Anticommutation bounds for the Kitaev–Ising model on a ring of 7

With Pauli matrices X, Y, Z on 7 sites, H is the sum of
−ZᵢZⱼ − 4XᵢXⱼ on i–j = 1–2, 3–4
−ZᵢZⱼ − 4YᵢYⱼ on i–j = 2–3, 4–5, 6–7
−5ZᵢZⱼ on i–j = 1–7, 5–6
Bound its lowest eigenvalue E₀.

Bounds, including those on the stars' eigenvalues, are rounded outwards (lower ones down, upper ones up). Percentages come from the printed bounds.

The 12 terms alone give E₀ ≥ −5×1 − 5×4 − 2×5 = −35. If strings P anticommute in pairs, (Σ cP)² = Σ c². Split H into such groups, and add up their minima:
  −4X₁X₂ − 4Y₂Y₃ ≥ −√32
  −4X₃X₄ − Z₄Z₅ ≥ −√17
  −4Y₄Y₅ − 5Z₅Z₆ ≥ −√41
  −4Y₆Y₇ − 5Z₁Z₇ ≥ −√41
  the 4 terms left, one by one, ≥ −4
So E₀ ≥ −4×1 − √32 − √17 − 2×√41 ≥ −26.587.

Halving some terms between two groups does better:
  −Z₁Z₂ − 2Y₂Y₃ ≥ −√5
  −2X₁X₂ − Z₂Z₃ ≥ −√5
  −2X₁X₂ − 2.5Z₁Z₇ ≥ −√10.25
  −Z₃Z₄ − 2Y₂Y₃ ≥ −√5
  −2X₃X₄ − Z₄Z₅ ≥ −√5
  −2X₃X₄ − 2Y₄Y₅ ≥ −√8
  −2Y₄Y₅ − 2.5Z₅Z₆ ≥ −√10.25
  −Z₆Z₇ ≥ −1
  −2Y₆Y₇ − 2.5Z₁Z₇ ≥ −√10.25
  −2Y₆Y₇ − 2.5Z₅Z₆ ≥ −√10.25
So E₀ ≥ −4×√5 − 4×√10.25 − √8 − 1 ≥ −25.579.

Or split H into stars, each with half of each of one site's bonds. Their lowest eigenvalues are at least −3.702 for {1,5,6,7} and −3.373 for {2,3,4}, so E₀ ≥ −24.927.

From above, take a stabilizer state with Z₁Z₂ = Z₃Z₄ = X₃X₄ = Z₆Z₇ = Z₁Z₇ = Z₅Z₆ = +1. The other 6 terms average 0, as each anticommutes with one of these (X₁X₂ with Z₁Z₇, Z₂Z₃ with X₃X₄, Y₂Y₃ with Z₁Z₂, Z₄Z₅ with X₃X₄, Y₄Y₅ with Z₃Z₄, Y₆Y₇ with Z₁Z₇). So E₀ ≤ −2×5 − 4 − 3×1 = −17.

Diagonalization certifies −22.12704 ≤ E₀ ≤ −22.12703. Relative to that upper bound, the groups are 16% off, the stars 13% and the stabilizer state 23%. A moment bound minimizes ⟨H⟩ requiring only ⟨O†O⟩ ≥ 0, for O in the span of 1 and:
  the 21 single Paulis (43 moments after symmetry): no gain over −35
  the 12 terms, knowing only which anticommute (Lovász): E₀ ≥ −24.526, 11% off
  the terms, with their true products (65 moments): E₀ ≥ −24.526, 11% off
  + all strings on a site or bond (213 moments): E₀ ≥ −23.135, 4.6% off
  + products of touching terms (299 moments): E₀ ≥ −22.678, 2.5% off
  + products of any two terms (487 moments, 0.3 s): E₀ ≥ −22.12704, <0.001% off

Uncertified means of each type of term:
term | Lovász | last relaxation | a ground state
ZZ on 1–2, 3–4 | 0.707 | 0.633 | 0.633
XX | 0.675 | 0.575 | 0.575
ZZ on 2–3, 4–5, 6–7 | 0.805 | 0.755 | 0.755
YY | 0.664 | 0.550 | 0.550
ZZ on 1–7, 5–6 | 0.732 | 0.739 | 0.739